Closing an energy window from both sides: two C–C π bonds and one C–N σ bond of the molecule C#CN=O

The molecule C₂HNO (SMILES C#CN=O, with its heavy atoms numbered from the left). It lies in the xy plane. Bond lengths in Å: C1–C2 1.22; C2–N 1.31. We keep 6 electrons in 6 localized RHF/6-31G orbitals, and freeze the other 22. Filled in the mean field: 1 = σ(C2–N), 2 = πz(C1–C2), 3 = π(C1–C2). Empty: 4 = πz*(C1–C2), 5 = π*(C1–C2), 6 = σ*(C2–N).

H = Σ h_pq E_pq + ½ Σ (pq|rs)(E_pq E_rs − δ_qr E_ps), where E_pq = a_p†a_q + b_p†b_q, and a and b annihilate up and down electrons. Our bounds are for this finite model, defined by these rounded integrals, with h_pq = h_qp, (pq|rs) = (qp|rs) = (rs|pq) and all others zero. Repulsion integrals under 4 were replaced by their mean field. All energies are in millihartree.
h11 = −3456, h22 = −2595, h33 = −2491, h44 = −2178, h55 = −2248, h66 = −2143, h13 = 26, h15 = −34, h16 = −169, h24 = 244, h35 = 284, h36 = 10, h56 = 29
(11|11) = 809, (11|22) = 422, (11|33) = 366, (11|44) = 379, (11|55) = 430, (11|66) = 734, (22|22) = 460, (22|33) = 425, (22|44) = 461, (22|55) = 440, (22|66) = 426, (33|33) = 482, (33|44) = 448, (33|55) = 482, (33|66) = 375, (44|44) = 511, (44|55) = 464, (44|66) = 387, (55|55) = 511, (55|66) = 439, (66|66) = 718
(12|12) = 32, (13|13) = 16, (14|14) = 22, (15|15) = 25, (16|16) = 171, (23|23) = 18, (24|24) = 127, (25|25) = 14, (26|26) = 22, (34|34) = 15, (35|35) = 138, (36|36) = 16, (45|45) = 19, (46|46) = 23, (56|56) = 32
(11|13) = −8, (11|15) = 19, (11|16) = −53, (11|24) = −128, (11|35) = −126, (11|36) = 10, (11|56) = 10, (22|15) = 4, (22|16) = 60, (22|24) = −31, (22|35) = −30, (22|36) = −6, (22|56) = 13, (33|16) = 67, (33|24) = 9, (33|35) = 7, (33|36) = −8, (33|56) = 11, (44|16) = 69, (44|24) = 27, (44|35) = 20, (44|36) = −6, (44|56) = 12, (55|16) = 72, (55|24) = −14, (55|35) = −22, (55|36) = −5, (55|56) = 13, (66|13) = −7, (66|15) = 16, (66|16) = −45, (66|24) = −123, (66|35) = −124, (66|36) = 6, (66|56) = 11
(12|14) = −25, (12|26) = 18, (12|46) = −23, (13|15) = −19, (13|16) = 9, (13|35) = −6, (13|36) = 14, (13|56) = −21, (14|26) = −18, (14|46) = 22, (15|16) = −5, (15|36) = −17, (15|56) = 25, (16|24) = −31, (16|35) = −33, (16|36) = −5, (16|56) = 6, (23|25) = −4, (23|45) = 17, (24|35) = 105, (25|34) = 13, (26|46) = −20, (35|36) = −4, (36|56) = −20

We want a narrow window on the energy E of the lowest singlet. Is the lower bound or the trial state more at fault? The variational 2-RDM (two-electron reduced density matrix) lower bound, or bootstrap, is a semidefinite program. Its unknowns are the one- and two-body moments (expectation values), and it minimizes ⟨H⟩ under conditions that the true state meets. The moments that it finds, the minimizer, need not be those of any state. They can be taken real, and averaged over spin rotations and the changes of orbitals' signs that leave H unchanged. We start with the sum rules ⟨N⟩ = 6, ⟨E_pq N⟩ = 6⟨E_pq⟩ and ⟨S²⟩ = 0, and with ⟨O†O⟩ ≥ 0 for every O that removes two electrons (the P condition), adds two (Q) or moves one (G). At each step we try further conditions, going on to larger ones, up to a limit, if none gains much. We shortlist them by their results, and from that list keep the cheapest that gains at least three quarters as much as the best. We then try some larger trial states, and take the smallest that would gain more than that condition did. As if full CI were out of reach, we allow at most 148 coefficients.

For orbital 1, say, n1 = E11, m1 = 2 − n1, S1 is its spin, and z1 and s1 project on zero and single occupation. A configuration lists the number of electrons in each orbital. The upper bound comes from a cheap configuration-interaction (CI) trial state, here CI in the configurations 222000, 211110, 220020, 202200 and 022002, at −10683.327. Its main configurations, with their weights rounded down, are 222000 94.9%, 211110 1.8%, 220020 1.5%, 202200 1.2%, 022002 0.38%. We start from the minimizer's likeliest configuration, and add others, now and later, in order of their gains in perturbation theory. Numbers are computed in floating point unless they are called proved. Proved bounds are rounded outwards. Unproved energies and gains can be off by 1 in their last digit, as we round them so that they add up. Working uses the printed numbers, an expectation value given without working uses the unrounded moments, and a 0 may be a small number rounded.

Step 1. P, Q and G give −10698.091, which leaves a gap of 14.764. We show a few of the moments, rounded, in units of 10⁻⁴. We mostly pick ones that differ a lot from the trial state's, or that a test below depends on.
moment | meaning | trial state | minimizer
m3 | holes in π(C1–C2) | 497 | 697
n4 | electrons in πz*(C1–C2) | 434 | 628
z1 | σ(C2–N) empty | 39 | 61
S1·S3 | spin correlation of σ(C2–N) and π(C1–C2) | 0 | −15
S1·S5 | spin correlation of σ(C2–N) and π*(C1–C2) | 0 | 15
E42² | a pair from πz(C1–C2) to πz*(C1–C2) | −2157 | −2563
E42E53 | electrons from πz(C1–C2) to πz*(C1–C2) and from π(C1–C2) to π*(C1–C2) | −2549 | −3068
Against the trial state, the minimizer changes the terms of H that move no electrons by +23.86. Among the others, it saves most on moving two electrons from πz(C1–C2) and π(C1–C2) to πz*(C1–C2) and π*(C1–C2) (−10.78), then a pair from πz(C1–C2) to πz*(C1–C2) (−5.15), then a pair from π(C1–C2) to π*(C1–C2) (−4.95).
With K = n4 + n5 + n6 electrons excited, ⟨K(K − 1)⟩/⟨K⟩ would be 1 for double excitations alone. It is 1.00 in the trial state and 1.30 in the minimizer, whose excitations come in larger bunches.

Erdahl's T1 condition is ⟨O†O + OO†⟩ ≥ 0 for any sum O of products of three annihilators. The three-body terms cancel. T2 is like T1, but for products of a creator followed by two annihilators. The negative eigenvalues of the whole T1 matrix, over spin orbitals, add up to −774 in those units, with most weight on products of the orbitals 156 (17%), 234 (13%), 345 (6%) and 126 (6%). Those of T2 add up to −3740, led by 3†16 (5%), 5†24 (4%), 5†35 (3%) and 2†35 (3%).

To find the numbered tests, we scan thousands of simple inequalities at the minimizer, and pick a few that it breaks, favouring short ones with a large estimated gain.

(1) The spin of σ(C2–N) can't pair fully with πz(C1–C2) and π(C1–C2) at once. They have spin j ≤ 1, and its product with a spin ½ is at least −(j + 1)/2. So S1·(S2 + S3) ≥ −s1.
⟨s1 + S1·S2 + S1·S3⟩ = 5 + (−1) + (−15) = −11, which is impossible. The trial state gives 0.

(2) The spin of π*(C1–C2) can couple to σ(C2–N) only while that holds one electron, and S1·S5 is −¾ in a singlet and ¼ in a triplet. So S1·S5 ≤ ¼ s1.
⟨¼ s1 − S1·S5⟩ = ¼(5) − 15 = −13.75, which is impossible. The trial state gives 0.

Three sets in braces give the orbitals for each of O's three factors. Doublet or quartet limits O to that spin. We can ask that a few orbitals have a positive reduced density matrix, with only the electron numbers and spins that the other orbitals can complete. Its higher moments are new unknowns, shared with any other condition on those orbitals.
A condition's cost is its number of Lagrange multipliers: one for an equation or inequality, and r(r + 1)/2 for each spin block with r rows, which makes 2034 for P, Q and G. Its least eigenvalue is that of its matrix at the current minimizer, in the moments' units, with a row for each distinct product of operators. Its gain is the rise in the bound when we add it and solve again. A density matrix has a row for each allowed state. Higher moments are chosen to make the least eigenvalue as large as possible, even where kept conditions share them.
To search for good orbitals for a type of condition, we estimate the gains of many choices, solve with up to three of the most promising, and list the best. Other candidates may just take the orbitals of a numbered test. In all we solve with 10 conditions, and list 6.
condition | cost | least eigenvalue | gain
density matrix of {1,5} | 15 | −6.9 | 0.068
density matrix of {1,3,6} | 105 | −1.6 | 0.368
density matrix of {1,2,3} | 105 | −0.49 | 0.050
T1 on {1,3}{1,6}{3,5,6} | 130 | −33 | 0.901
quartet T1 | 210 | −9.2 | 0.116
T2 on {1,3,6}†{1,3}{5,6} | 378 | −28 | 0.840
We keep T1 on {1,3}{1,6}{3,5,6}, and the gap falls to 13.863.

We can also lower the upper bound. The trial state has 6 coefficients, one for each spin-adapted configuration, and we try some with more.
trial state | coefficients | fall in energy
the same CI with 200220 and 121011 added | 9 | 3.444
CI with no singly occupied orbital (DOCI) | 20 | −16.953
CISD (up to two electrons moved from 222000) | 55 | 5.589
multireference CISD (up to two electrons moved from 222000, 211110 or 220020) | 137 | 8.934
We move to the same CI with 200220 and 121011 added, at −10686.771, and the gap falls to 10.419.

Step 2.
moment | meaning | trial state | minimizer
m2 | holes in πz(C1–C2) | 486 | 631
n4 | electrons in πz*(C1–C2) | 486 | 628
z1 | σ(C2–N) empty | 39 | 56
n4n6 | electrons in πz*(C1–C2) times electrons in σ*(C2–N) | 0 | 135
E42E53 | electrons from πz(C1–C2) to πz*(C1–C2) and from π(C1–C2) to π*(C1–C2) | −2701 | −3056
⟨K(K − 1)⟩/⟨K⟩ is 1.33, against 1.09 in the trial state.

The negative eigenvalues of T1 add up to −745, led by 126 (16%), 345 (12%), 234 (9%) and 236 (6%). Those of T2 add up to −3648, led by 2†24 (4%), 4†26 (3%), 2†25 (3%) and 4†24 (3%).

(3) An odd number of electrons in π(C1–C2) leaves a net spin. With Y = m3 − 1 and T = 2 S1 + S3, Y + 2Tz is odd, so its square is at least 1, and averaging over rotations gives 3Y² + 4T² ≥ 3.
⟨Y²⟩ = ⟨1 − m3 + 2 z3⟩ = 10000 − 699 + 2(224) = 9749
⟨T²⟩ = ⟨3 s1 + ¾ s3 + 4 S1·S3⟩ = 3(4) + ¾(250) + 4(−10) = 159.5
⟨3Y² + 4T² − 3⟩ = 3(9749) + 4(159.5) − 30000 = −115, which is impossible. The trial state gives 0.8.

T2′ extends T2 by letting each of its two squares add its own single annihilators, on any of the same orbitals, to O.
(4) This tests the amplitude for moving two electrons from πz(C1–C2) and πz*(C1–C2) to σ(C2–N) and σ*(C2–N) with the T2′ operators u = E41a6, v = a1E12 and w = m1a2, writing (u,v) for ⟨u†v + vu†⟩.
(u,u) = ⟨n6 + ½ m1n4 − ½ m1n6 − ½ n4n6 − 2 S1·S4⟩ = 126 + ½(110) − ½(223) − ½(135) − 2(6) = −10, which is already impossible
(v,v) = ⟨m1 − z1 − 2 S1·S2⟩ = 117 − 56 − 2(−1) = 63
(w,w) = ⟨m1 + 2 z1⟩ = 117 + 2(56) = 229
(u,v) = ⟨−½ E12E64⟩ = −½(28) = −14
(u,w) = ⟨½ E62E14⟩ = ½(10) = 5
(v,w) = ⟨½ m1 + z1⟩ = ½(117) + 56 = 114.5
For O = 2u + 2v − w, (O,O) = 4(−10) + 4(63) + 229 + 8(−14) − 4(5) − 4(114.5) = −149, which is impossible. The trial state gives 42.

Braces limit O to some orbitals.
We solve with 11 conditions, and list 8.
condition | cost | least eigenvalue | gain
(4) with any coefficients | 6 | −20 | 0.078
(3) for every choice of orbitals | 30 | – | 0.127
T2′ on {1,4}†{1}{2,6} | 146 | −12 | 0.079
density matrices of {1,5,6} and {2,3,4} | 210 | −2.3 | 0.378
quartet T1 | 210 | −7.0 | 0.091
T2 on {1,3,6}†{1,3}{5,6} | 378 | −9.9 | 0.365
T2′ on {2,3,4} | 606 | −37 | 0.195
T1 on {1,2}{1,2,3,6}{2,4,5,6} | 885 | −33 | 1.743
We keep T1 on {1,2}{1,2,3,6}{2,4,5,6}, and the gap falls to 8.676.

trial state | coefficients | fall in energy
the same CI with 112101 and 212100 added | 12 | 1.927
the same CI with 112101, 212100, 220011 and 011112 added | 15 | 2.699
multireference CISD (up to two electrons moved from 222000 or 211110) | 129 | 5.201
multireference CISD (up to two electrons moved from 222000, 211110 or 220020) | 137 | 5.490
We move to the same CI with 112101 and 212100 added, at −10688.698, and the gap falls to 6.749.

Step 3.
moment | meaning | trial state | minimizer
m3 | holes in π(C1–C2) | 558 | 697
n5 | electrons in π*(C1–C2) | 558 | 680
S3·S5 | spin correlation of π(C1–C2) and π*(C1–C2) | −131 | −172
E53² | a pair from π(C1–C2) to π*(C1–C2) | −2548 | −2736
E42E53 | electrons from πz(C1–C2) to πz*(C1–C2) and from π(C1–C2) to π*(C1–C2) | −2712 | −3050
Against the trial state, the minimizer changes the terms of H that move no electrons by +12.89. Among the others, it saves most on moving two electrons from πz(C1–C2) and π(C1–C2) to πz*(C1–C2) and π*(C1–C2) (−6.84), then a pair from π(C1–C2) to π*(C1–C2) (−2.59).

The negative eigenvalues of T1 add up to −149, led by 235 (9%), 345 (8%), 245 (8%) and 335 (6%). Those of T2 add up to −880, led by 5†35 (5%), 4†24 (4%), 3†25 (3%) and 1†16 (3%).

We solve with 14 conditions, and list 8.
condition | cost | least eigenvalue | gain
quartet T1 | 210 | −1.4 | 0.004
density matrices of {1,5,6} and {2,3,4} | 210 | −0.18 | 0.042
density matrices of {1,2,3}, {1,5,6}, {2,3,5} and {2,4,5} | 420 | −0.35 | 0.048
T1 on {1,3,4,5,6} | 875 | −5.2 | 0.280
T2 on {1,3,5,6}†{1,6}{1,3,5} | 1200 | −4.2 | 0.107
all of T1 | 2695 | −11 | 1.003
T2′ on {2,4,5,6}†{2,3}{3,4,5,6} | 2891 | −9.3 | 0.228
T2′ on {1,3,5,6} | 2928 | −12 | 0.272
We keep all of T1, and the gap falls to 5.746.

trial state | coefficients | fall in energy
the same CI with 221010, 011112, 220011 and 220200 added | 17 | 1.732
the same CI with 221010, 011112, 220011, 220200, 020022, 002202, 202020 and 022020 added | 21 | 2.591
CISD (up to two electrons moved from 222000) | 55 | 0.218
multireference CISD (up to two electrons moved from 222000 or 211110) | 129 | 3.274
We move to the same CI with 221010, 011112, 220011 and 220200 added, at −10690.430, and the gap falls to 4.014.

Step 4.
moment | meaning | trial state | minimizer
m2 | holes in πz(C1–C2) | 539 | 603
m3 | holes in π(C1–C2) | 608 | 668
n5 | electrons in π*(C1–C2) | 596 | 659
E42² | a pair from πz(C1–C2) to πz*(C1–C2) | −2359 | −2479
E42E53 | electrons from πz(C1–C2) to πz*(C1–C2) and from π(C1–C2) to π*(C1–C2) | −2780 | −3015

The whole T1 matrix has hardly any negative part. The negative eigenvalues of T2 add up to −224, led by 5†35 (10%), 4†24 (9%), 5†34 (4%) and 1†16 (4%).

We solve with 7 conditions, and list 4.
condition | cost | least eigenvalue | gain
quartet T1 | 210 | 0.49 | 0.000
density matrix of {2,3,4,5} | 860 | −0.28 | 0.652
T1 on {1,3,4,5,6} | 875 | 0.01 | 0.000
T2′ on {2,3,4,5} | 2928 | −13 | 0.134
The last addition has cut the gain of T1 on {1,3,4,5,6} from 0.280 to 0.000. We keep the density matrix of {2,3,4,5}, and the gap falls to 3.362.

trial state | coefficients | fall in energy
the same CI with 020022 and 202020 added | 19 | 0.488
CI with a fixed number of electrons in each group of orbitals (2 in {1,6}, 2 in {2,4}, 2 in {3,5}) | 37 | 0.317
CI with at most two singly occupied orbitals | 110 | −22.440
multireference CISD (up to two electrons moved from 222000, 211110 or 220020) | 137 | 1.831
We move to multireference CISD (up to two electrons moved from 222000, 211110 or 220020), at −10692.261, and the gap falls to 1.531.

Step 5.
moment | meaning | trial state | minimizer
m2 | holes in πz(C1–C2) | 557 | 580
n4 | electrons in πz*(C1–C2) | 561 | 581
n6 | electrons in σ*(C2–N) | 110 | 122
E42E53 | electrons from πz(C1–C2) to πz*(C1–C2) and from π(C1–C2) to π*(C1–C2) | −2787 | −2855
E61E42 | electrons from σ(C2–N) to σ*(C2–N) and from πz(C1–C2) to πz*(C1–C2) | 299 | 421
Against the trial state, the minimizer changes the terms of H that move no electrons by +2.91. Among the others, it saves most on moving two electrons from πz(C1–C2) and π(C1–C2) to πz*(C1–C2) and π*(C1–C2) (−1.35), then two electrons from σ(C2–N) and πz(C1–C2) to πz*(C1–C2) and σ*(C2–N) (−0.75), then two electrons from σ(C2–N) and π(C1–C2) to π*(C1–C2) and σ*(C2–N) (−0.72).

The whole T1 matrix has hardly any negative part. The negative eigenvalues of T2 add up to −162, led by 1†16 (7%), 4†24 (7%), 6†16 (6%) and 5†35 (6%).

We solve with 10 conditions, and list 8.
condition | cost | least eigenvalue | gain
density matrix of {1,3,5,6} | 860 | −0.09 | 0.175
density matrices of {1,2,3,4} and {1,3,5,6} | 1720 | −0.09 | 0.332
T2′ on {2,3,4,5} | 2928 | 0.36 | 0.000
T2 on {2,4,5,6}†{2,3,4,5}{3,4,5,6} | 5098 | −1.0 | 0.066
T2′ on {2,3,4,5,6} | 10455 | −1.8 | 0.088
T2 on {1,2,4,5,6}†{4,5,6}{1,2,3,4,5,6} | 11010 | −1.6 | 0.088
all of T2 | 27531 | −8.2 | 0.736
all of T2′ | 30201 | −13 | 0.736
We keep all of T2, and the gap falls to 0.795.

trial state | coefficients | fall in energy
the same CI with 002202, 000222 and 021012 added | 140 | 0.275
the same CI with 002202, 000222, 021012, 012102, 020202, 102201, 002022 and 002220 added | 145 | 0.320
The condition gained more, so the trial state stays.

We stop here, as the conditions have grown too costly.

These five additions cost 32101. Leaving out each addition in turn would lose 0.000, 0.000, 0.001, 0.109 and 0.736. So T1 on {1,2}{1,2,3,6}{2,4,5,6}, for one, could now be dropped. For comparison, with the last trial state, P, Q and G would leave 2.183 with all of T1 at a cost of 2695, or 0.905 with all of T2′ at a cost of 30201.

For the conditions that we kept, the Lagrange multipliers write H as a constant plus terms with nonnegative expectation values (a sum-of-squares certificate, too long to print). Rounding them and the trial state, checking in exact arithmetic and rounding the result outwards proves −10693.057 ≤ E ≤ −10692.261.
Evaluating the certificate in the trial state shows where the remaining gap is, rounded so as to add up: 0.022 in P, 0.033 in Q, 0.157 in G, 0.004 in all of T1, 0.178 in the density matrix of {2,3,4,5} and 0.401 in all of T2. The other conditions have under 0.001 each. Full CI, which is affordable here, gives −10692.590, so 0.329 of the gap is the trial state's own error.